Exactly solvable pieces for the mixed-spin (3/2, 1) Heisenberg model on a bond-depleted simple cubic lattice, J = (1, 1)

Spins 3/2 (A sites) and 1 (B sites) sit on an infinite simple cubic lattice with 1/4 of its bonds removed. Its 3D cell has four sites (A, B1 to B3), and B1(0,1,1) is B1 shifted by (0,1,1) cells. Each cell's nine bonds form two symmetry classes:
class 1, J₁ = 1: A–B1, A–B1(0,1,1), A–B2, A–B2(−1,−1,0), A–B3(−1,0,0), A–B3(0,0,1) (making separate nets)
class 2, J₂ = 1: B1–B2(0,−1,0), B1–B3, B2–B3 (making chains)
H = Σ J Sᵢ·Sⱼ counts each bond once, with ħ = 1. Bound the ground-state energy per site, e.

Decimal bounds are rounded outwards (lower ones down, upper ones up). Gaps and percentages come from the printed numbers.

Let cₖ be the mean of ⟨S·S⟩ over class k. The classes have 3/2 and 3/4 bonds per site, so e = (3/2)c₁ + (3/4)c₂. An operator inequality on a small piece, averaged over its symmetry copies, constrains c₁ and c₂ in any state. Minimizing e under such constraints gives a lower bound. A piece's sites are numbered as listed, and a sum of spins shares its letter with its quantum number.

Single bonds allow −5/2 ≤ c₁ ≤ 3/2 for spins 1 and 3/2 and −2 ≤ c₂ ≤ 1 for spins 1 and 1, so e ≥ −21/4, with the optimum c = (−5/2, −2).

Stars.
(a) On the four-arm star {B1, B3, B2(0,−1,0), A, A(0,−1,−1)}, K = S₂+S₃+S₄+S₅ and T = S₁+K give S₁·K = (1/2)T(T+1) − (1/2)K(K+1) − 1, with minimum −6 at (K, T) = (5, 4) (next −5 at (4, 3), then −4 at (3, 2)). Its bonds 1–4, 1–5 (class 1) and 1–2, 1–3 (class 2) give 2c₁ + 2c₂ ≥ −6, which the last optimum's −9 violates.
(b) On the six-arm star {A, B1, B2, B3(−1,0,0), B3(0,0,1), B1(0,1,1), B2(−1,−1,0)}, K = S₂+…+S₇ and T = S₁+K give S₁·K = (1/2)T(T+1) − (1/2)K(K+1) − 15/8, with minimum −21/2 at (K, T) = (6, 9/2) (next −9 at (5, 7/2), then −15/2 at (4, 5/2)). Its six bonds of class 1 give 6c₁ ≥ −21/2, which the last optimum's −15 violates.
By (a) and (b), e = (3/8)(2c₁ + 2c₂) + (1/8)(6c₁) ≥ −9/4 − 21/16 = −57/16, now at c = (−7/4, −5/4).

Complete multipartite pieces.
(c) On the square {B1, B2, B3, A} (opposite corners first), K = S₁+S₂, L = S₃+S₄ and T = K+L give K·L = (1/2)T(T+1) − (1/2)L(L+1) − (1/2)K(K+1), with minimum −7 at (K, L, T) = (2, 5/2, 1/2) (next −11/2 at (2, 5/2, 3/2)). Its bonds 1–4, 2–4 (class 1) and 1–3, 2–3 (class 2) give 2c₁ + 2c₂ ≥ −7, which the last optimum's −6 satisfies.
They gain nothing, as c = (−7/4, −5/4) still satisfies the one inequality kept for these pieces.

Trial states give upper bounds.
Put B1 and B2 down and A and B3 up, reversing with each step along the first, second or third axis. Then 6 of 6 and 3 of 3 bonds are antiparallel, so c = (−3/2, −1) and e ≤ −3.
On each antiparallel bond, with i up and j down, now apply exp(−2iθ SˣᵢSʸⱼ), and write s = sin θ, u = cos θ. These gates commute, and a partner of spin S shortens a site's mean spin by u^(2S). Summing 2S over a site's partners gives m = 12 (A) and 10 (B1, B2, B3). With g = uᵐ⁻¹, a gated bond's ⟨S·S⟩ is multiplied by gᵢgⱼ + s(gᵢ + gⱼ):
  c₁ = −(3/2)u²⁰ − (3/2)su⁹ − (3/2)su¹¹
  c₂ = −u¹⁸ − 2su⁹
At s = 0.1, c ≈ (−1.6419, −1.1047) and e ≤ −3.2913.

Each row keeps the pieces above it, except in the last column. Gaps run from the exact fractions above to the −3.2913 of the gated state, relative to its magnitude.
pieces added | inequalities kept for these pieces (the strongest for each left side) | e ≥ | gap | e ≥ from these and single bonds
single bonds | 4 | −5.2500 | 60% | −5.2500
stars | 5 | −3.5625 | 8.2% | −3.5625
complete multipartite pieces | 1 | −3.5625 | 8.2% | −4.5000
The last column also rests on:
  for complete multipartite pieces, e = (3/4)c₁ + (3/8)(2c₁ + 2c₂) ≥ −15/8 − 21/8 = −9/2
Of the inequalities kept in all rows together, three aren't printed above, as no bound in the table needs them.

So −3.5625 ≤ e ≤ −3.2913. The gated state leaves slack 0.5068 in (a) and 0.6486 in (b). Multiplied by 3/8 and 1/8, that is 70% and 30% of the gap of 0.2712. With e ≤ −3.2913, the inequalities above force −1.750 ≤ c₁ ≤ −1.388; −1.612 ≤ c₂ ≤ −0.888.